Frustrating spins 3/2 and 7/2 on a pair of edge-sharing tetrahedra

Sites 1, 3, 4, 5, 6 have spin s = 3/2; site 2 has spin s = 7/2. H = Σ J Sᵢ·Sⱼ over 11 bonds:
J = 3 on 1–2
J = 1 on 1–3, 1–4, 1–5, 1–6
J = x on 2–3, 2–4, 2–5, 2–6, 3–4, 5–6
As x rises from 0, bound the first point x* at which the ground state's total spin changes.

Bounds are rounded outwards (lower ones down, upper ones up), and the intercepts and slopes of the states' lines are rounded up. Percentages come from the printed bounds.

Write H = A + xB. For x ≤ 0, Lieb–Mattis applies to the sublattices {1} and {2…6}, of spins 3/2 and 7/2 + 4×3/2 = 19/2, so S = 8. Let E be the lowest energy with S = 8, and F that of the other 11 sectors. Certified diagonalization (<0.1 s) gives, at x = 0:
S | multiplets | energy ≥ | slope ⟨B⟩ ≤
4 | 155 | −22.728 | 1.229
5 | 135 | −24.034 | 6.659
6 | 101 | −25.370 | 12.112
7 | 65 | −26.729 | 18.580
8 | 35 | −28.107 | 25.059
9 | 15 | −12.843 | 24.864
10 | 5 | 4.721 | 25.001
11 | 1 | 24.749 | 25.501
The 4 sectors left out have energy ≥ −21.462.

Split B into solvable pieces, with S(…) summing spins:
  0.5 S(2,3,4)² ≥ 0.5×(1/2)×(3/2) = 0.375; likewise S(2,5,6)²
Subtract the squares' s(s+1) terms, 1×15.75 + 2×3.75 = 23.25. So B ≥ 2×0.375 − 23.25 = −22.5. By Weyl, F ≥ −26.729 − 22.5x while E's state at x = 0 gives E ≤ −28.106 + 25.059x, so x* ≥ 1.377/47.559 ≥ 0.0289.

E and F are concave, so they lie above their chords and below their states' lines ⟨A⟩ + x⟨B⟩. The spin holds while one of E's lines is under F's chords, and has changed once one of F's lines is under E's chords. A coarse scan first finds the spin changed at x = 0.5, so start there.
x = 0.5: E ≥ −15.674 with line −27.967 + 24.588x, and F ≥ −24.501 (S = 0) with line −17.249 − 14.499x.
  −28.106 + 25.059x minus F's chord is −1.377 at 0 and 8.9245 at 0.5, so x* ≥ 0.5×1.377/10.3015 ≥ 0.066.
  S = 7's line from x = 0, −26.728 + 18.58x, minus E's chord is 1.379 at 0 and −1.764 at 0.5, so x* ≤ 0.5×1.379/3.143 ≤ 0.22.
x = 0.1: E ≥ −25.604 with line −28.103 + 25x, and F ≥ −24.874 (S = 7) with line −26.726 + 18.527x.
  [0, 0.1] is safe: at worst, at 0.1, −25.603 < −24.874.
  −28.103 + 25x minus F's chord is −0.729 at 0.1 and 8.898 at 0.5, so x* ≥ 0.1 + 0.4×0.729/9.627 ≥ 0.130.
  −26.726 + 18.527x minus E's chord is 0.7307 at 0.1 and −1.7885 at 0.5, so x* ≤ 0.1 + 0.4×0.7307/2.5192 ≤ 0.217.
x = 0.25: E ≥ −21.862 with line −28.083 + 24.887x, and F ≥ −22.43 (S = 4) with line −22.716 + 1.15x.
  −28.083 + 24.887x minus F's chord is −0.7203 at 0.1 and 0.56875 at 0.25, so x* ≥ 0.1 + 0.15×0.7203/1.28905 ≥ 0.183.
  −26.726 + 18.527x minus E's chord is 0.7307 at 0.1 and −0.23225 at 0.25, so x* ≤ 0.1 + 0.15×0.7307/0.96295 ≤ 0.214.
x = 0.2: E ≥ −23.107 with line −28.092 + 24.929x, and F ≥ −23.024 (S = 7) with line −26.716 + 18.462x.
  [0.1, 0.2] is safe: at worst, at 0.2, −23.106 < −23.024.
  −28.092 + 24.929x minus F's chord is −0.0822 at 0.2 and 0.57025 at 0.25, so x* ≥ 0.2 + 0.05×0.0822/0.65245 ≥ 0.2062.
  −26.716 + 18.462x minus E's chord is 0.0834 at 0.2 and −0.2385 at 0.25, so x* ≤ 0.2 + 0.05×0.0834/0.3219 ≤ 0.2130.
x = 0.215: E ≥ −22.7332 with line −28.0901 + 24.9165x, and F ≥ −22.7769 (S = 6) with line −25.3566 + 11.9992x.
  −28.0901 + 24.9165x minus F's chord is −0.0828 at 0.2 and 0.0438475 at 0.215, so x* ≥ 0.2 + 0.015×0.0828/0.1266475 ≥ 0.2098.
  −25.3566 + 11.9992x minus E's chord is 0.15024 at 0.2 and −0.043572 at 0.215, so x* ≤ 0.2 + 0.015×0.15024/0.193812 ≤ 0.2117.
x = 0.211: E ≥ −22.8328 with line −28.0908 + 24.9198x, and F ≥ −22.8249 (S = 6) with line −25.3571 + 12.0017x.
  [0.2, 0.211] is safe: at worst, at 0.211, −22.832 < −22.825.
  −28.0908 + 24.9198x minus F's chord is −0.0078222 at 0.211 and 0.043857 at 0.215, so x* ≥ 0.211 + 0.004×0.0078222/0.0516792 ≥ 0.2116.

So 0.2116 ≤ x* ≤ 0.2117. The width is 0.047% of the lower end, and Weyl's bound reached 14% of that end. To first order in x, S = 6 would cross at (−25.37 + 28.107)/(25.059 − 12.112) ≈ 0.211. Classical spins start to cant near 0.231. Further diagonalization finds a ground state with S = 6 at x = 0.213; S = 0 at x = 0.5; S = 0, 1 or 2 (tied to rounding) at x = 1; S = 2 at x = 1.5 and 2; S = 2, 3 or 4 (tied to rounding) at x = 3; S = 4 at x = 5 and 10.